Weighted clusters for the spin-1/2 XY model on the diamond lattice, Δ = 0

Spins 1/2 sit on the infinite diamond lattice. Its 3D cell has two sites (A1, A2), and A2(1,0,0) is A2 shifted by (1,0,0) cells. Each cell's four bonds are equivalent, with J = 1: A1–A2, A1–A2(1,0,0), A1–A2(0,1,0), A1–A2(0,0,−1).
H = Σ J (SˣᵢSˣⱼ + SʸᵢSʸⱼ + Δ SᶻᵢSᶻⱼ) counts each bond once, with Δ = 0 and ħ = 1. Bound the ground-state energy per site, e.

Bounds are rounded outwards (lower ones down, upper ones up). Unless stated otherwise, gaps and percentages come from the printed numbers.

Let t be the mean of ⟨SˣSˣ + SʸSʸ⟩ over the bonds and z that of ⟨SᶻSᶻ⟩ over the bonds. Then e = 2t. One bond splits by its total Sᶻ, with levels −0.5, 0.5, 0. Term by term, e ≥ −2 × 0.5 = −1.0000.

Any state bounds e from above. These repeat a unit along the given cell vectors, perhaps with commuting or disjoint gates on top, so that interval arithmetic can evaluate them on the infinite lattice.
optimized unit | repeated by | e ≤
two unentangled spins | (1,0,0) (0,1,0) (0,0,1) | −0.5 + 10⁻⁶
two spins with 4 commuting gates exp(−iθSᶻSᶻ), one a bond, in local axes | (1,0,0) (0,1,0) (0,0,1) | −0.5395
one 16-site cluster | (2,−1,0) (1,0,2) (0,2,0) | −0.5266
one 14-site cluster joined by three 4-site and one 2-site gate | (2,−1,0) (1,0,2) (0,2,1) | −0.5403

For Anderson's cluster bound, spread one cell's total couplings, 4 for t and 0 for z, over the matching terms in a cluster, to make an operator W. Averaged over its symmetry copies, ⟨W⟩ = 2e in the ground state, so e ≥ λ/2 for its lowest eigenvalue λ. The weights can be tuned, and other terms added with weights that cancel over equivalent places, since neither changes that average. These are six of 24 clusters tried with tuned weights, each the best trade-off of bound and simplicity in its size range, except IV, picked as a weaker contrast:
I, A1 with its four neighbours: A1, A2, A2(1,0,0), A2(0,1,0), A2(0,0,−1)
II, a bond with its six neighbours: A1, A2, A1(−1,0,0), A1(0,−1,0), A1(0,0,1), A2(1,0,0), A2(0,1,0), A2(0,0,−1)
III, A1 with three of its four neighbours and six further sites: A1, A2(1,0,0), A2(0,1,0), A2(0,0,−1), A1(1,−1,0), A1(−1,1,0), A1(1,0,1), A1(−1,0,−1), A1(0,1,1), A1(0,−1,−1)
IV, A1 with three of its four neighbours and six further sites: A1, A2(1,0,0), A2(0,1,0), A2(0,0,−1), A1(1,0,0), A1(0,1,0), A1(0,0,−1), A2(1,1,0), A2(1,0,−1), A2(0,1,−1)
V, A1 with its four neighbours and six further sites: A1, A2, A2(1,0,0), A2(0,1,0), A2(0,0,−1), A1(−1,0,0), A1(0,−1,0), A1(0,0,1), A1(1,0,0), A1(0,1,0), A1(0,0,−1)
VI, A1 with its four neighbours and nine further sites: A1, A2, A2(1,0,0), A2(0,1,0), A2(0,0,−1), A1(1,0,0), A1(0,1,0), A1(0,0,−1), A1(1,−1,0), A1(−1,1,0), A1(1,0,1), A1(−1,0,−1), A1(0,1,1), A1(0,−1,−1)

The table has certified lower bounds on e, with the number of free weights in brackets. The gap is from a row's best bound to the best trial state's energy, relative to that energy's magnitude, 0.5403.
cluster | sites | bonds | equal weights | tuned weights | added pair terms | added four-site terms | gap | seconds
I | 5 | 4 | −0.6124 | none free | none free | none free | 13% | <0.1
II | 8 | 7 | −0.6070 | −0.5867 (2) | −0.5864 (4) | −0.5864 (12) | 8.5% | 0.7
III | 10 | 9 | −0.6205 | −0.5975 (2) | −0.5925 (8) | −0.5915 (57) | 9.5% | 2
IV | 10 | 12 | −0.6085 | none free | −0.5924 (2) | −0.5923 (12) | 9.6% | 0.7
V | 11 | 10 | −0.6311 | −0.5806 (6) | −0.5700 (20) | not run | 5.5% | 1
VI | 14 | 13 | −0.5952 | −0.5693 (6) | −0.5601 (28) | not run | 3.7% | 12
On VI, tuned weights close 47% of the gap from −0.5952 and added pair terms 17%. The 8 sites of II beat the 10 of IV by 0.0059.

Number the sites of VI from 1 to 14. Each row's terms share its weight evenly.
for | terms | equal weight | mean in a ground state of that W | tuned weight
t | 1–2 | 4/13 | −0.353 | 0.005
t | 1–3, 1–4, 1–5 | 12/13 | −0.220 | 2.956
t | 3–6, 4–7, 5–8 | 12/13 | −0.317 | 0.346
t | 3–9, 3–11, 4–10, 4–13, 5–12, 5–14 | 24/13 | −0.317 | 0.693
z | 1–2 | 0 | −0.107 | 0.51
z | 1–3, 1–4, 1–5 | 0 | −0.029 | −1.513
z | 3–6, 4–7, 5–8 | 0 | −0.070 | 0.335
z | 3–9, 3–11, 4–10, 4–13, 5–12, 5–14 | 0 | −0.070 | 0.668
Equal weights let t be −0.353 on 1–2 but −0.220 on the equivalent 1–3. Tuning gives these two terms the weights 0.0050 and 0.99, and both means become −0.285 in a mixture of the tuned W's lowest states. For total Sᶻ = 0, 1, 2, 3, 4, W's lowest levels are −1.1386, −1.1386, −1.1298, −1.1081, −1.0623, and no other sector goes below the least of them. With these rounded weights, interval Cholesky factorization proves W ≥ −1.1387, so e ≥ −0.5694. The table's −0.5693 comes from a separate certificate, with the weights tuned to seven decimals.

That optimum still tells apart operators that the lattice makes equivalent. Added terms equalize the sets (a), (b) and (c) in turn, each the best of up to four tried, using 16 of the 22 further free weights.
set | added terms | mean just before its turn | weight
(a) | SˣSˣ + SʸSʸ on 1–6, 1–7, 1–8 | 0.239 | 0.36
(a) | SˣSˣ + SʸSʸ on 1–9, 1–10, 1–11, 1–12, 1–13, 1–14 | 0.239 | −1.13
(a) | SˣSˣ + SʸSʸ on 2–3, 2–4, 2–5 | 0.246 | 0.18
(a) | SˣSˣ + SʸSʸ on 3–4, 3–5, 4–5 | 0.248 | −0.25
(a) | SˣSˣ + SʸSʸ on 6–7, 6–8, 7–8 | 0.266 | 0.07
(a) | SˣSˣ + SʸSʸ on 6–9, 6–11, 7–10, 7–13, 8–12, 8–14 | 0.262 | 0.46
(a) | SˣSˣ + SʸSʸ on 9–11, 10–13, 12–14 | 0.262 | 0.32
(a) | SˣSˣ + SʸSʸ on 9–14, 10–12, 11–13 | 0.266 | −0.01
(b) | SˣSˣ + SʸSʸ on 2–9, 2–10, 2–11, 2–12, 2–13, 2–14 | −0.261 | −0.29
(b) | SˣSˣ + SʸSʸ on 3–7, 3–8, 4–6, 4–8, 5–6, 5–7 | −0.244 | 0.34
(b) | SˣSˣ + SʸSʸ on 3–13, 3–14, 4–11, 4–12, 5–9, 5–10 | −0.245 | −0.05
(c) | Sᶻ₁Sᶻ₆, Sᶻ₁Sᶻ₇, Sᶻ₁Sᶻ₈ | −0.004 | 0.42
(c) | Sᶻ₁Sᶻ₉, Sᶻ₁Sᶻ₁₁, Sᶻ₁Sᶻ₁₃, Sᶻ₁Sᶻ₁₀, Sᶻ₁Sᶻ₁₂, Sᶻ₁Sᶻ₁₄ | −0.009 | −0.77
(c) | Sᶻ₂Sᶻ₃, Sᶻ₂Sᶻ₄, Sᶻ₂Sᶻ₅ | −0.005 | 0.03
(c) | Sᶻ₃Sᶻ₄, Sᶻ₃Sᶻ₅, Sᶻ₄Sᶻ₅ | −0.009 | −0.13
(c) | Sᶻ₆Sᶻ₇, Sᶻ₆Sᶻ₈, Sᶻ₇Sᶻ₈ | −0.005 | 0.06
(c) | Sᶻ₆Sᶻ₁₁, Sᶻ₇Sᶻ₁₃, Sᶻ₆Sᶻ₉, Sᶻ₇Sᶻ₁₀, Sᶻ₈Sᶻ₁₂, Sᶻ₈Sᶻ₁₄ | −0.001 | 0.21
(c) | Sᶻ₉Sᶻ₁₁, Sᶻ₁₀Sᶻ₁₃, Sᶻ₁₂Sᶻ₁₄ | 0.002 | 0.2
(c) | Sᶻ₁₀Sᶻ₁₂, Sᶻ₁₁Sᶻ₁₃, Sᶻ₉Sᶻ₁₄ | −0.006 | −0.02
The eight earlier weights are now 0.53, 1.73, 0.8, 0.94, −0.1, 0.08, −0.19, 0.21. With this rounding, W ≥ −1.1255, so e ≥ −0.5628, a gain of 0.0066. With unrounded weights, the three steps bring 50.7%, 17.5% and 31.8% of the gain. The table's −0.5601 comes from a separate certificate, with all 28 free weights tuned to seven decimals.

The best lower bound is the table's entry for VI with added pair terms, whose certificate isn't printed. So −0.5601 ≤ e ≤ −0.5403, which is 0.0403 to 0.0601 below the unentangled state's −0.5. Quantum Monte Carlo on 1024 sites at temperature 1/40 gives an uncertified −0.5445 ± 0.0001, 79% of the way from the lower bound to the upper.
uncertified mean | optimum of cluster VI | best trial state | difference × coefficient in e
t | −0.2800 | −0.2702 | 0.0196
z | −0.0447 | −0.0381 | 0.0000
The last column adds up to 0.0196, which differs from cluster VI's gap of 0.0198 owing to rounding.

Retuning cluster V, without added terms, at other values of Δ gives these bounds, beside its uncertified means:
Δ | e ≥ | t | z
−0.6 | −0.5245 | −0.28 | −0.04
−0.4 | −0.5409 | −0.29 | −0.04
−0.2 | −0.5596 | −0.29 | −0.05
0.2 | −0.6038 | −0.29 | −0.06
0.4 | −0.6294 | −0.29 | −0.07
0.8 | −0.6913 | −0.27 | −0.09
Used as a trial state at another Δ, the original ground state has energy e + (2z)(Δ), which can't be below that row's bound. Since e ≤ −0.5403, Δ = 0.8 gives z ≥ (−0.6913 + 0.5403)/1.6 ≥ −0.095 and Δ = −0.6 gives z ≤ (−0.5245 + 0.5403)/(−1.2) ≤ −0.013.